From DG towards DQG, one inequality at a time: singlet germylene (GeH₂) with H1–Ge–H2 at 135°, (6e, 6o)

The model geometry, chosen for the singlet, is C2v, with these bond lengths in Å: each Ge–H 1.60. Angle: H1–Ge–H2 91°. From there the angle H1–Ge–H2 is set to 135°. H is the Coulomb Hamiltonian of 6 electrons in the 6 natural orbitals of a ¹A₁ CASSCF/cc-pVDZ solution, with 14 inner orbitals (7 a₁, 1 a₂, 3 b₁, 3 b₂) kept full. This finite model is defined by its integrals in double precision, and its lower bounds say nothing about the continuum.

Orbitals (C2v labels; main atomic weights):
1 (a₁): σ(Ge–H); H 1s 45%, Ge 4s 44%
2 (b₂): σ(Ge–H); H 1s 56%, Ge 4p 43%
3 (a₁): on Ge; Ge 4p 56%, Ge 4s 37%
4 (b₁): Ge 4pπ
5 (a₁): σ*(Ge–H); H 1s 46%, Ge 4p 32%
6 (b₂): σ*(Ge–H); Ge 4p 55%, H 1s 43%

The determinant Φ with occupations |222000⟩ lies at −2076.3998 hartree. E is H's lowest singlet eigenvalue, in millihartree (mEh) from there, and −E will be called the correlation energy. Starting from the DG lower bound, how much does each short violated inequality of type Q buy?

Energy bounds are rounded outwards (lower ones down, upper ones up). The gaps and percentages that follow come from the printed numbers.

⟨H⟩ is linear in the one- and two-electron density matrices (the moments), so its minimum under conditions that every state obeys is a lower bound, here certified in interval arithmetic. The minimizing moments are called the optimum. With annihilators a, occupations n = a†a and their total N, ⟨B†B⟩ ≥ 0 for any linear combination B of monomials aa (D), a†a† (Q) or a†a (G). The moments are spin-invariant, and obey the sum rules ⟨X(N − 6)⟩ = ⟨XS_z⟩ = 0 for X = 1 or a†a.

Full CI (56 ¹A₁ functions) gives a state Ψ with the leading weights |222000⟩ 0.920, |220200⟩ 0.043, |112011⟩ 0.0078, |202020⟩ 0.0067, |211011⟩ 0.0058, |022020⟩ 0.0046 and occupations 1.974, 1.966, 1.897, 0.094, 0.046, 0.023. Ψ proves E ≤ −56.35 and is numerically exact, so a lower bound's gap to that is its own slack. DG gives E ≥ −66.65, a gap of 18% of the correlation energy, and DQG gives E ≥ −61.04 (8.3%, in 0.05 s). Each step below finds a few monomials that expose a violation in the last optimum, imposes the condition on all their combinations (a small block of its matrix), and minimizes again. Progress is given as a share of the way from DG to DQG. Moments are uncertified, and those of the DG optimum include the occupations 1.964, 1.964, 1.864, 0.122, 0.054, 0.032.

Step 1. The optimum violates Q on orbitals 1 [σ(Ge–H)], 3 [on Ge] and 4 [Ge 4pπ]. Take B₁ = a†₄↑a†₄↓, B₂ = a†₃↑a†₃↓ and B₃ = a†₁↑a†₁↓.
rounded mean of | Ψ | DG
B₁†B₁ = (1−n₄↑)(1−n₄↓) = 1 − n₄↑ − n₄↓ + n₄↑n₄↓ | 0.953 | 0.939
B₂†B₂ = (1−n₃↑)(1−n₃↓) = 1 − n₃↑ − n₃↓ + n₃↑n₃↓ | 0.046 | 0.060
B₃†B₃ = (1−n₁↑)(1−n₁↓) = 1 − n₁↑ − n₁↓ + n₁↑n₁↓ | 0.006 | 0.012
B₁†B₂ = a₄↓a₄↑a†₃↑a†₃↓ = a†₃↑a†₃↓a₄↓a₄↑ | −0.204 | −0.219
B₁†B₃ = a₄↓a₄↑a†₁↑a†₁↓ = a†₁↑a†₁↓a₄↓a₄↑ | −0.019 | −0.072
B₂†B₃ = a₃↓a₃↑a†₁↑a†₁↓ = a†₁↑a†₁↓a₃↓a₃↑ | 0.006 | 0.000
For B = B₁ + 3B₂ + 3B₃, the last column gives ⟨B†B⟩ = 0.939 + 9×0.060 + 9×0.012 − 6×0.219 − 6×0.072 + 18×0.000 = −0.159, against 0.191 in Ψ. Then E ≥ −66.49, up by 0.16, and 2.9% of the way.

Step 2. The optimum violates Q on orbitals 2 [σ(Ge–H)], 3 [on Ge] and 4 [Ge 4pπ]. Take B₁ = a†₄↑a†₄↓, B₂ = a†₃↑a†₃↓ and B₃ = a†₂↑a†₂↓.
rounded mean of | Ψ | after step 1
B₁†B₁ = (1−n₄↑)(1−n₄↓) = 1 − n₄↑ − n₄↓ + n₄↑n₄↓ | 0.9531 | 0.9414
B₂†B₂ = (1−n₃↑)(1−n₃↓) = 1 − n₃↑ − n₃↓ + n₃↑n₃↓ | 0.0460 | 0.0588
B₃†B₃ = (1−n₂↑)(1−n₂↓) = 1 − n₂↑ − n₂↓ + n₂↑n₂↓ | 0.0099 | 0.0149
B₁†B₂ = a₄↓a₄↑a†₃↑a†₃↓ = a†₃↑a†₃↓a₄↓a₄↑ | −0.2044 | −0.2126
B₁†B₃ = a₄↓a₄↑a†₂↑a†₂↓ = a†₂↑a†₂↓a₄↓a₄↑ | −0.0031 | −0.0532
B₂†B₃ = a₃↓a₃↑a†₂↑a†₂↓ = a†₂↑a†₂↓a₃↓a₃↑ | 0.0042 | −0.0042
For B = B₁ + 3B₂ + 3B₃, the last column gives ⟨B†B⟩ = 0.9414 + 9×0.0588 + 9×0.0149 − 6×0.2126 − 6×0.0532 − 18×0.0042 = −0.0657, against 0.2868 in Ψ. Then E ≥ −66.47, up by 0.02, and 3.2% of the way.

Step 3. The optimum violates Q on orbitals 1, 2 [σ(Ge–H)] and 5, 6 [σ*(Ge–H)]. Take B₁ = a†₂↑a†₆↑ and B₂ = a†₁↑a†₅↑.
rounded mean of | Ψ | after step 2
B₁†B₁ = (1−n₂↑)(1−n₆↑) = 1 − n₂↑ − n₆↑ + n₂↑n₆↑ | 0.0109 | 0.0058
B₂†B₂ = (1−n₁↑)(1−n₅↑) = 1 − n₁↑ − n₅↑ + n₁↑n₅↑ | 0.0041 | −0.0004
B₁†B₂ = a₆↑a₂↑a†₁↑a†₅↑ = a†₁↑a†₅↑a₆↑a₂↑ | 0.0052 | 0.0031
The last column's −0.0004 for B₂ is already impossible, and the cross term makes it worse. For B = B₁ − 2B₂, ⟨B†B⟩ = 0.0058 − 4×0.0004 − 4×0.0031 = −0.0082, against 0.0065 in Ψ. Then E ≥ −66.36, up by 0.11, and 5.2% of the way.

Step 4. The optimum violates Q on orbitals 1, 2 [σ(Ge–H)] and 5 [σ*(Ge–H)]. Take B₁ = a†₅↑a†₅↓, B₂ = a†₂↑a†₂↓ and B₃ = a†₁↑a†₁↓.
rounded mean of | Ψ | after step 3
B₁†B₁ = (1−n₅↑)(1−n₅↓) = 1 − n₅↑ − n₅↓ + n₅↑n₅↓ | 0.9699 | 0.9686
B₂†B₂ = (1−n₂↑)(1−n₂↓) = 1 − n₂↑ − n₂↓ + n₂↑n₂↓ | 0.0099 | 0.0151
B₃†B₃ = (1−n₁↑)(1−n₁↓) = 1 − n₁↑ − n₁↓ + n₁↑n₁↓ | 0.0060 | 0.0105
B₁†B₂ = a₅↓a₅↑a†₂↑a†₂↓ = a†₂↑a†₂↓a₅↓a₅↑ | −0.0828 | −0.0921
B₁†B₃ = a₅↓a₅↑a†₁↑a†₁↓ = a†₁↑a†₁↓a₅↓a₅↑ | −0.0691 | −0.0983
B₂†B₃ = a₂↓a₂↑a†₁↑a†₁↓ = a†₁↑a†₁↓a₂↓a₂↑ | 0.0072 | 0.0030
For B = B₁ + 3B₂ + 5B₃, the last column gives ⟨B†B⟩ = 0.9686 + 9×0.0151 + 25×0.0105 − 6×0.0921 − 10×0.0983 + 30×0.0030 = −0.0786, against 0.2372 in Ψ. Then E ≥ −66.30, up by 0.06, and 6.2% of the way.

Step 5. The optimum violates Q on orbitals 1, 2 [σ(Ge–H)] and 5, 6 [σ*(Ge–H)]. Take B₁ = a†₂↑a†₆↓ and B₂ = a†₁↑a†₅↓.
rounded mean of | Ψ | after step 4
B₁†B₁ = (1−n₂↑)(1−n₆↓) = 1 − n₂↑ − n₆↓ + n₂↑n₆↓ | 0.0102 | 0.0043
B₂†B₂ = (1−n₁↑)(1−n₅↓) = 1 − n₁↑ − n₅↓ + n₁↑n₅↓ | 0.0042 | 0.0008
B₁†B₂ = a₆↓a₂↑a†₁↑a†₅↓ = a†₁↑a†₅↓a₆↓a₂↑ | 0.0052 | 0.0030
In the last column the cross term's size exceeds the Cauchy–Schwarz limit √(0.0043×0.0008) = 0.0019. For B = B₁ − 2B₂, ⟨B†B⟩ = 0.0043 + 4×0.0008 − 4×0.0030 = −0.0045, against 0.0062 in Ψ. Then E ≥ −66.21, up by 0.09, and 7.8% of the way.

Step 6. The optimum violates Q on orbitals 2 [σ(Ge–H)], 3 [on Ge] and 5, 6 [σ*(Ge–H)]. Take B₁ = a†₅↑a†₆↓ and B₂ = a†₂↑a†₃↓.
rounded mean of | Ψ | after step 5
B₁†B₁ = (1−n₅↑)(1−n₆↓) = 1 − n₅↑ − n₆↓ + n₅↑n₆↓ | 0.9724 | 0.9681
B₂†B₂ = (1−n₂↑)(1−n₃↓) = 1 − n₂↑ − n₃↓ + n₂↑n₃↓ | 0.0035 | 0.0015
B₁†B₂ = a₆↓a₅↑a†₂↑a†₃↓ = a†₂↑a†₃↓a₆↓a₅↑ | 0.0423 | 0.0522
In the last column the cross term's size exceeds the Cauchy–Schwarz limit √(0.9681×0.0015) = 0.0381. For B = B₁ − 13B₂, ⟨B†B⟩ = 0.9681 + 169×0.0015 − 26×0.0522 = −0.1356, against 0.4641 in Ψ. Then E ≥ −66.19, up by 0.02, and 8.2% of the way.

Step 7. The optimum violates Q on orbitals 1, 2 [σ(Ge–H)] and 5, 6 [σ*(Ge–H)]. Take B₁ = a†₁↑a†₆↑ and B₂ = a†₂↑a†₅↑.
rounded mean of | Ψ | after step 6
B₁†B₁ = (1−n₁↑)(1−n₆↑) = 1 − n₁↑ − n₆↑ + n₁↑n₆↑ | 0.0100 | 0.0103
B₂†B₂ = (1−n₂↑)(1−n₅↑) = 1 − n₂↑ − n₅↑ + n₂↑n₅↑ | 0.0056 | 0.0015
B₁†B₂ = a₆↑a₁↑a†₂↑a†₅↑ = a†₂↑a†₅↑a₆↑a₁↑ | 0.0067 | 0.0051
In the last column the cross term's size exceeds the Cauchy–Schwarz limit √(0.0103×0.0015) = 0.0039. For B = B₁ − 2B₂, ⟨B†B⟩ = 0.0103 + 4×0.0015 − 4×0.0051 = −0.0041, against 0.0056 in Ψ. Then E ≥ −66.14, up by 0.05, and 9.1% of the way.

Step 8. The optimum violates Q on orbitals 1 [σ(Ge–H)], 3 [on Ge] and 4 [Ge 4pπ]. Take B₁ = a†₃↑a†₄↑ and B₂ = a†₁↑a†₄↑.
rounded mean of | Ψ | after step 7
B₁†B₁ = (1−n₃↑)(1−n₄↑) = 1 − n₃↑ − n₄↑ + n₃↑n₄↑ | 0.0062 | 0.0075
B₂†B₂ = (1−n₁↑)(1−n₄↑) = 1 − n₁↑ − n₄↑ + n₁↑n₄↑ | 0.0109 | 0.0040
B₁†B₂ = −(1 − n₄↑)a†₁↑a₃↑ | 0.0073 | 0.0067
In the last column the cross term's size exceeds the Cauchy–Schwarz limit √(0.0075×0.0040) = 0.0055. For B = B₁ − B₂, ⟨B†B⟩ = 0.0075 + 0.0040 − 2×0.0067 = −0.0019, against 0.0025 in Ψ. Then E ≥ −66.07, up by 0.07, and 10% of the way.

Step 9. The optimum violates Q on orbitals 1, 2 [σ(Ge–H)], 3 [on Ge] and 5, 6 [σ*(Ge–H)]. Take B₁ = a†₅↓a†₆↑, B₂ = a†₁↑a†₂↓ and B₃ = a†₂↓a†₃↑.
rounded mean of | Ψ | after step 8
B₁†B₁ = (1−n₅↓)(1−n₆↑) = 1 − n₅↓ − n₆↑ + n₅↓n₆↑ | 0.9724 | 0.9684
B₂†B₂ = (1−n₁↑)(1−n₂↓) = 1 − n₁↑ − n₂↓ + n₁↑n₂↓ | 0.0043 | 0.0117
B₃†B₃ = (1−n₂↓)(1−n₃↑) = 1 − n₂↓ − n₃↑ + n₂↓n₃↑ | 0.0035 | 0.0029
B₁†B₂ = a₆↑a₅↓a†₁↑a†₂↓ = a†₁↑a†₂↓a₆↑a₅↓ | −0.0447 | −0.0445
B₁†B₃ = a₆↑a₅↓a†₂↓a†₃↑ = a†₂↓a†₃↑a₆↑a₅↓ | 0.0423 | 0.0527
B₂†B₃ = (1 − n₂↓)a†₃↑a₁↑ | −0.0032 | 0.0013
For B = B₁ + 4B₂ − 11B₃, the last column gives ⟨B†B⟩ = 0.9684 + 16×0.0117 + 121×0.0029 − 8×0.0445 − 22×0.0527 − 88×0.0013 = −0.1233, against 0.4581 in Ψ. Then E ≥ −66.04, up by 0.03, and 11% of the way.

Step 10. The optimum violates Q on orbitals 1, 2 [σ(Ge–H)], 3 [on Ge] and 5, 6 [σ*(Ge–H)]. Take B₁ = a†₁↑a†₆↑, B₂ = a†₂↑a†₃↑ and B₃ = a†₂↑a†₅↑.
rounded mean of | Ψ | after step 9
B₁†B₁ = (1−n₁↑)(1−n₆↑) = 1 − n₁↑ − n₆↑ + n₁↑n₆↑ | 0.0100 | 0.0098
B₂†B₂ = (1−n₂↑)(1−n₃↑) = 1 − n₂↑ − n₃↑ + n₂↑n₃↑ | 0.0010 | 0.0031
B₃†B₃ = (1−n₂↑)(1−n₅↑) = 1 − n₂↑ − n₅↑ + n₂↑n₅↑ | 0.0056 | 0.0024
B₁†B₂ = a₆↑a₁↑a†₂↑a†₃↑ = a†₂↑a†₃↑a₆↑a₁↑ | −0.0001 | −0.0009
B₁†B₃ = a₆↑a₁↑a†₂↑a†₅↑ = a†₂↑a†₅↑a₆↑a₁↑ | 0.0067 | 0.0049
B₂†B₃ = −(1 − n₂↑)a†₅↑a₃↑ | 0.0000 | 0.0012
For B = B₁ + B₂ − 2B₃, the last column gives ⟨B†B⟩ = 0.0098 + 0.0031 + 4×0.0024 − 2×0.0009 − 4×0.0049 − 4×0.0012 = −0.0037, against 0.0064 in Ψ. Then E ≥ −65.99, up by 0.05, and 12% of the way.

Some later steps, taken in the same way:
step | type | the block's lowest eigenvalue | E ≥ | of the way | gap over −E
15 | Q | −0.000057 | −65.93 | 13% | 17%
17 | Q | −0.000010 | −65.93 | 13% | 17%

At step 10, withdrawing the block of step 1, 2, 3, 4, 5, 6, 7, 8, 9 or 10 would cost 0.23, 0.07, 0.01, 0.10, 0.08, under 0.01, under 0.01, 0.08, 0.02 or 0.05 mEh. After step 17 the search finds nothing more to add. After step 17, the whole matrix still has an eigenvalue of −0.029 in Q.